The vertical singlet–triplet gap of GaS⁻, by partitioning

GaS⁻ has a bond of 2.15 Å, with z pointing from Ga to S. Ĥ is the Coulomb Hamiltonian of 10 electrons (38 more are frozen) in 8 orbitals: 10σ² 11σ² 5π⁴ 12σ² of Hartree–Fock (RHF) in aug-cc-pVDZ, and the 3 virtual combinations closest to the STO-3G space. Its rounded integrals define a finite-basis problem, not the continuum one. Energies are in mEh, with totals counted from E(RHF) = −2320.834 Eh. The Fock levels are 10σ −654 (83% on S), 11σ −273 (55% on Ga), 5π −134 (86% on S), 12σ −106 (67% on Ga), 6π 347 (86% on Ga) and 13σ 580 (63% on Ga). Percentages are uncertified weights of orbitals on atoms and, below, of vectors in excitations i → a of the RHF determinant (only the largest are listed). The active orbitals are then relaxed to minimize the mean energy of the two states below (CASSCF), and keep their names.

Bound G = E(triplet) − E(singlet) between the lowest states of each spin in these orbitals (labels in C₂v), from growing sets of perturbatively selected configurations. Bounds are rounded outwards. Widths are taken from the printed bounds; other table entries, intermediate steps and diagnostics use unrounded values.

As an exception, the bounds on G come from the printed bounds on the two energies. The Ritz bound U is rounded up.

Each set starts from the heaviest configuration in its spin's lowest state, as found by an untimed diagonalization. The kept configurations give a Ritz bound U, with residual r. Replacing Ĥ's block among the others by anything smaller gives a lower bound, as a small Schur complement. Two choices are a flat floor q, and a scaled diagonal U + κ(D − U), with D each configuration's mean energy. The best q and κ are found from that whole block, and proved by Cholesky factorizations. For small r, the scaled bound is usually about U − e₂/κ, where e₂ = Σr²/(D − U) is the second-order correction.

The singlet (328 ¹A₁ states) starts from RHF's occupations. Its largest second-order terms are 17.3 (5π² → 6π²), 14.5 (5π 12σ → 6π 13σ) and 8.84 (11σ 5π → 6π 13σ). With a residual norm of 214.43 and q = 112, the flat bound is 58.19 − √(53.81² + 214.43²) ≈ −162.9.
kept | ms | U | ‖r‖ | q | flat bound | e₂ | κ | scaled bound | state that limits κ
1 | 15 | 4.4 | 214 | 112 | −162.9 | 63.1 | 0.38 | −110.0 | 78% 5π → 6π
5 | 14 | −9.1 | 177 | 115 | −136.9 | 39.9 | 0.41 | −86.5 | 76% 5π → 6π
12 | 14 | −27.3 | 136 | 135 | −116.0 | 18.5 | 0.48 | −64.2 | 63% 5π → 6π
33 | 14 | −42.6 | 74.6 | 434 | −58.3 | 4.10 | 0.61 | −50.7 | 41% 5π² → 6π²
73 | 18 | −45.0 | 40.6 | 435 | −49.0 | 1.07 | 0.61 | −47.0 | 44% 5π² → 6π²
148 | 28 | −45.96 | 19.3 | 491 | −46.75 | 0.185 | 0.72 | −46.24 | 30% 5π² 12σ → 6π² 13σ
With 73 kept, the scaled bound is 0.84 under the uncertified −46.155, and the flat one 2.8. Plain U − e₂ is no bound: with 12 kept it gives −45.8, above that −46.155.

The triplet (384 ³B₁ states) starts from 12σ → 6π. Its largest second-order terms are 11.5 (11σ 5π → 6π²), 10.9 (5π² 12σ → 6π³) and 9.15 (11σ 12σ → 6π 13σ). With a residual norm of 209.90 and q = 188, the flat bound is 137.27 − √(50.73² + 209.90²) ≈ −78.7.
kept | ms | U | ‖r‖ | q | flat bound | e₂ | κ | scaled bound | state that limits κ
1 | 20 | 86.6 | 210 | 188 | −78.7 | 63.6 | 0.40 | −23.1 | 52% 11σ → 6π
5 | 18 | 76.0 | 190 | 228 | −53.6 | 44.0 | 0.46 | −3.2 | 71% 5π 12σ → 6π²
17 | 18 | 63.2 | 151 | 229 | −29.4 | 25.9 | 0.48 | 13.7 | 70% 5π 12σ → 6π²
37 | 21 | 45.4 | 82.8 | 306 | 0.1 | 6.13 | 0.64 | 33.0 | 16% 11σ 5π² → 6π³
84 | 22 | 41.0 | 46.7 | 351 | 32.1 | 1.43 | 0.67 | 38.7 | 35% 10σ 5π² → 6π³
173 | 44 | 39.73 | 18.2 | 597 | 39.07 | 0.174 | 0.72 | 39.46 | 35% 10σ 5π² → 6π³
With 84 kept, the scaled bound is 0.85 under the uncertified 39.546, and the flat one 7.4. Ignoring the signs outside the kept 84, as Gershgorin's discs do, would cut κ from 0.67 to 0.02.

Factorizations show that no other symmetry of either spin in this space falls below its bound. Row by row, with the better lower bound, G lies in [−27.5, 196.6], [5.9, 162.5], [41.0, 127.4], [75.6, 96.1], [83.7, 88.0] and [85.42, 85.97]. The last is [2.324, 2.340] eV, with a width of 0.64% of the uncertified |G| = 85.70 mEh. In this space the singlet is lower, as row 2 is the first to show.

Varying Ga–S, with new orbitals and about 45% kept:
Ga–S | singlet | energy | triplet | energy | G
1.90 Å | ¹A₁, 95% RHF's occupations | [−13.84, −13.71] | ³B₁, 96% 12σ → 6π | [71.22, 71.36] | [84.93, 85.20]
2.15 Å | ¹A₁, 93% RHF's occupations | [−46.24, −45.96] | ³B₁, 93% 12σ → 6π | [39.46, 39.73] | [85.42, 85.97]
2.50 Å | ¹A₁, 89% RHF's occupations | [−28.89, −28.58] | ³B₁, 91% 12σ → 6π | [49.80, 50.24] | [78.38, 79.13]
2.90 Å | ¹A₁, 76% RHF's occupations | [10.32, 10.80] | ³A₁, 86% 5π → 6π | [56.52, 56.74] | [45.72, 46.42]
3.40 Å | ¹A₁, 47% RHF's occupations | [53.72, 53.98] | ³A₁, 73% 5π → 6π | [69.159, 69.223] | [15.179, 15.503]

So G is higher at 2.15 Å than at any other value shown.